The 1sσ level of AlHe¹⁴⁺ at R = 0.6 bohr

An electron in ℝ³ has H = −½Δ − 13/r_A − 2/r_B in atomic units, with A and B fixed 0.6 apart. In ξ = (r_A+r_B)/0.6 and η = (r_B−r_A)/0.6, 1sσ has axial angular momentum m = 0, no node in ξ and no node in η. We enclose the 1sσ eigenvalue E.

Bounds are rounded outwards (lower ones down, upper ones up). Gaps and percentages come from the printed numbers, unless stated otherwise.

At R = 0 the level is the 1s state of charge 15, at −225/2. At large R, 1sσ becomes A's n = 1 parabolic state with n₁ = 0, n₂ = 0, at −169/2. The multipole series −169/2 − 2/R estimates −87.8333, without proof.

With E = −(50/9)p², 2r_Ar_B(H−E) splits into
X = −∂(ξ²−1)∂ + p²(ξ²−1) − 9ξ on ξ > 1 and Y = −∂(1−η²)∂ + p²(1−η²) − 6.6η on |η| < 1.
Let α be X's lowest eigenvalue, and β Y's lowest. Both grow with p, and they cancel at the p of 1sσ. So any p and λ with α ≥ λ ≥ −β prove E ≥ −(50/9)p², and the reverse inequalities prove the reverse.

For a lower bound take p = 4 and λ = −1.13, and put ν = 9/2p = 9/8 and x = 8(ξ−1). Expand in Laguerre functions, f = e^(−x/2) Σ cₖLₖ(x). X is the diagonal 16(k+1/2) − ν(ν−1) − 9, plus D†D with D = x d/dx + x/2 − 1/8. D†D is a sum of squares that link neighbouring k. Dropping the squares that reach k ≥ 2 can only lower X + 1.13. It leaves a diagonal tail ≥ 31.9 and this form, exact in the proof and rounded here:
−0.01063c₀² + 15.99c₁² + (0.125c₀ + c₁)².
Gaussian elimination, here and below on the exact form, gives the pivots 0.00500 (c₀), 13.9 (c₁). Each negative one counts an eigenvalue under λ, and with no negative pivot, α ≥ −1.13.

On series Σ (2l+1)uₗPₗ(η) of Legendre polynomials, Y − 1.13 has the form Σ [(2l+1)(l²+l−7.73)uₗ² + 6.6(l+1)(uₗ−uₗ₊₁)² + 16(l+1)(l+2)(uₗ−uₗ₊₂)²/(2l+3)]. Dropping the squares that reach l ≥ 6 leaves a tail ≥ 34.27 and this symmetric 6×6 band matrix:
l | diagonal | to l+1 | to l+2 | pivot
0 | 9.537 | −6.6 | −10.67 | 9.54
1 | 21.81 | −13.2 | −19.2 | 17.2
2 | 62.45 | −19.8 | −27.43 | 25.9
3 | 130.8 | −26.4 | −35.56 | 39.1
4 | 197.3 | −33 | – | 37.4
5 | 313.5 | – | – | 24.3
With no negative pivot, β ≥ 1.13 and E ≥ −(50/9)(4)² ≥ −88.9.

For an upper bound keep every square, but set the coefficients with k ≥ 2 or l ≥ 6 to zero, which can only raise α and β. At p = 3.96, λ = −1.2 and ν = 25/22, X + 1.2 gives
−0.03496c₀² + 15.81c₁² + (0.1364c₀ + c₁)² + (−0.8636c₁)²,
which is about −0.016 at (c₀, c₁) = (1, 0), so α < −1.2. Y − 1.2 gives Σ [(2l+1)(l²+l−7.8)uₗ² + 6.6(l+1)(uₗ−uₗ₊₁)² + 15.6816(l+1)(l+2)(uₗ−uₗ₊₂)²/(2l+3)], which is about −27 at (u₀, u₁, u₂, u₃, u₄, u₅) = (25, 19, 11, 5, 2, 1). So β < 1.2 and E < −87.1.

Keeping N Laguerre and L Legendre terms, and tuning p, gives these bounds on E. The spreads are the distances between the two bounds on α, and on β, at the true p.
N | L | α spread | β spread | lower | upper | gap/(−E) | time
0 | 0 | – | – | −328 | none | – | 5 ms
2 | 2 | 4×10⁻⁵ | 11 | −267 | −59 | 237% | 7 ms
2 | 4 | 4×10⁻⁵ | 2 | −124 | −84 | 46% | 6 ms
2 | 6 | 4×10⁻⁵ | 0.09 | −88.8 | −87.7 | 1.3% | 7 ms
2 | 8 | 4×10⁻⁵ | 0.0008 | −87.8451 | −87.8353 | 0.011% | 7 ms
2 | 10 | 4×10⁻⁵ | 3×10⁻⁶ | −87.83641 | −87.83589 | 0.00059% | 7 ms
3 | 10 | 4×10⁻⁷ | 3×10⁻⁶ | −87.835981 | −87.835944 | 4.2×10⁻⁵% | 7 ms
4 | 12 | 8×10⁻⁹ | 4×10⁻⁹ | −87.83594615 | −87.83594601 | 1.6×10⁻⁷% | 7 ms
The first row, with no squares, solves 2p + 4.5/p − 20.25/p² = 15.6. With long cuts but one whole group of squares omitted, the bound is −208 without p²(1−η²) (137% too low), −98.1 without 6.6(1−η) (12% too low) and −88.02 without D†D (0.21% too low). The estimate −87.8333 was 0.0030% too high.

Uncertified, the eigenfunctions of X and Y for 1sσ have ⟨ξ⟩ = 1.128, ⟨ξ²⟩ = 1.288, ⟨η⟩ = 0.871 and ⟨η²⟩ = 0.775. So ⟨1/r_A⟩ = (10/3)(1.128 + 0.871)/(1.288 − 0.775) = 13.0, ⟨1/r_B⟩ = (10/3)(1.128 − 0.871)/(1.288 − 0.775) = 1.67. Their unrounded values give ⟨−½Δ⟩ = 84.5 and, by the virial theorem, dE/dR = 5.6.

Changing B's charge at R = 0.6, cuts that reach a gap of 0.01% before rounding give:
Z_B | p | N | L | E
0 | 3.9 | 1 | 9 | [−84.501, −84.499]
0.5 | 3.9 | 2 | 9 | [−85.335, −85.333]
1 | 3.9 | 2 | 9 | [−86.169, −86.167]
1.5 | 4.0 | 2 | 9 | [−87.003, −87.001]
2 | 4.0 | 2 | 9 | [−87.837, −87.835]
2.5 | 4.0 | 2 | 9 | [−88.672, −88.670]
3 | 4.0 | 2 | 9 | [−89.508, −89.505]
The lowest m = 0 level is concave in Z_B, with slope −⟨1/r_B⟩, so the chords beside 2 prove 1.66 ≤ ⟨1/r_B⟩ ≤ 1.68.